Sum-rule bounds on the Van Vleck susceptibility of hydrogen peroxide

Hydrogen peroxide, HOOH, is a chain H–O–O–H with dihedral angle τ (0° is cis), with its middle bond along z. It has O–H = 0.97 Å, O–O = 1.44 Å, ∠HOO = 100° and τ = 121°. Ĥ is the Coulomb Hamiltonian of 8 electrons (10 more are frozen) in 8 orbitals: 3a² 4a² 5a² 4b² of Hartree–Fock (RHF) in aug-cc-pVDZ, and the 4 virtual combinations spanning their coupled response to a magnetic field along z. Its rounded integrals define a finite-basis problem, not the continuum one. Energies are in Eh, with totals counted from E(RHF) = −150.802 Eh. The Fock levels are 3a −0.711 (81% on O), 4a −0.616 (99% on O), 5a −0.524 (96% on O), 4b −0.479 (98% on O), v₁ 0.414, v₂ 0.461 (60% on H), v₃ 0.741 and v₄ 1.219. Percentages are uncertified weights of orbitals on sets of like atoms and, below, of vectors in excitations i → a of the RHF determinant (only the largest are listed).

ψ is the lowest of 900 ¹A states (in C₂). An excited state n, at ω above it, has strength s = |⟨n|L_z|ψ⟩|², with the electrons' angular momentum taken about the centre of nuclear charge. Bound ξ_zz = ½Σs/ω in atomic units, from the sums m_k = Σsωᵏ, which are expectation values in ψ, and a sharp floor under ω. Bounds are rounded outwards. Widths are taken from the printed bounds; other table entries, intermediate steps and diagnostics use unrounded values.

L_z takes ψ into 864 excited ¹B states, as 29% 3a → v₃, 25% 4b → v₁ and 16% 3a → v₄. The lowest (75% 4b → v₁) has ω ≥ Δ = 0.491. Both ψ and Δ come from an untimed diagonalization, and are then verified. The sums are m₀ = 0.527019, m₁ = 0.509697, m₂ = 0.584343 and m₃ = 0.751659. Putting every ω at Δ gives Unsöld's ξ_zz ≤ ½m₀/Δ = 0.26351/0.491 ≈ 0.537. The mean is a₁ = m₁/m₀ = 0.96713, so by convexity ξ_zz ≥ 0.26351/0.96713 ≈ 0.272. With the variance b₁² = m₂/m₀ − a₁² ≈ 0.17343, the worst case is a 2×2 matrix with elements a₁, b₁ and a* that has one level at Δ. That needs a* = 0.491 + 0.17343/(0.96713 − 0.491) ≈ 0.8552, so ξ_zz ≤ 0.26351/(0.96713 − 0.17343/0.8552) ≈ 0.345. From m₃ the true element is a₂ ≈ 1.074, and 0.26351/(0.96713 − 0.17343/1.074) ≈ 0.3270 is a lower bound again. In general the sums through m_2k fix k Lanczos steps, and ξ_zz = ½m₀/(a₁ − b₁²/(a₂ − b₂²/…)). As the derivatives of 1/ω alternate in sign, this is too low when cut off after a_k (Gauss), and too high when closed by the a* that puts a pole at Δ (Radau):
k | a_k | b_k | a* | ξ_zz ≥ | ≤ | width/middle
1 | 0.9671 | 0.4164 | 0.8552 | 0.272 | 0.345 | 24%
2 | 1.074 | 0.4195 | 1.297 | 0.3270 | 0.3369 | 3.0%
3 | 1.629 | 0.7449 | 2.161 | 0.3346 | 0.3363 | 0.51%
4 | 2.596 | 0.8441 | 2.129 | 0.33592 | 0.33616 | 0.071%
5 | 3.013 | 1.077 | 1.802 | 0.336080 | 0.336130 | 0.015%

The 5 steps take 5 ms. At k = 2, Gauss puts the rounded strengths 0.2969 at 0.601 and 0.2301 at 1.440, and Radau 0.1980 at 0.491, 0.2586 at 1.127 and 0.0704 at 1.720. The uncertified spectrum's main lines are 0.192 at 0.492 (75% 4b → v₁), 0.0428 at 0.947 (95% 5a → v₃) and 0.124 at 1.131 (76% 3a → v₃). Radau's pole at Δ gives 60% of its bound, and the real level 58% of ξ_zz. The upper side has 7.7% of the unrounded slack.

For comparison, coupled Hartree–Fock with all electrons and all of aug-cc-pVDZ gives ξ_zz = 0.455 (uncertified).

Changing O–O from 1.44 Å, with new orbitals:
O–O | Δ | m₀ | a₁ | b₁ | ξ_zz at k = 1 | at k = 5
1.30 Å | 0.459 | 0.5775 | 0.9682 | 0.464 | [0.298, 0.399] | [0.384480, 0.384580]
1.70 Å | 0.512 | 0.4707 | 0.9570 | 0.371 | [0.245, 0.299] | [0.293910, 0.293949]

So ξ_zz falls at each step from 1.30 Å to 1.70 Å.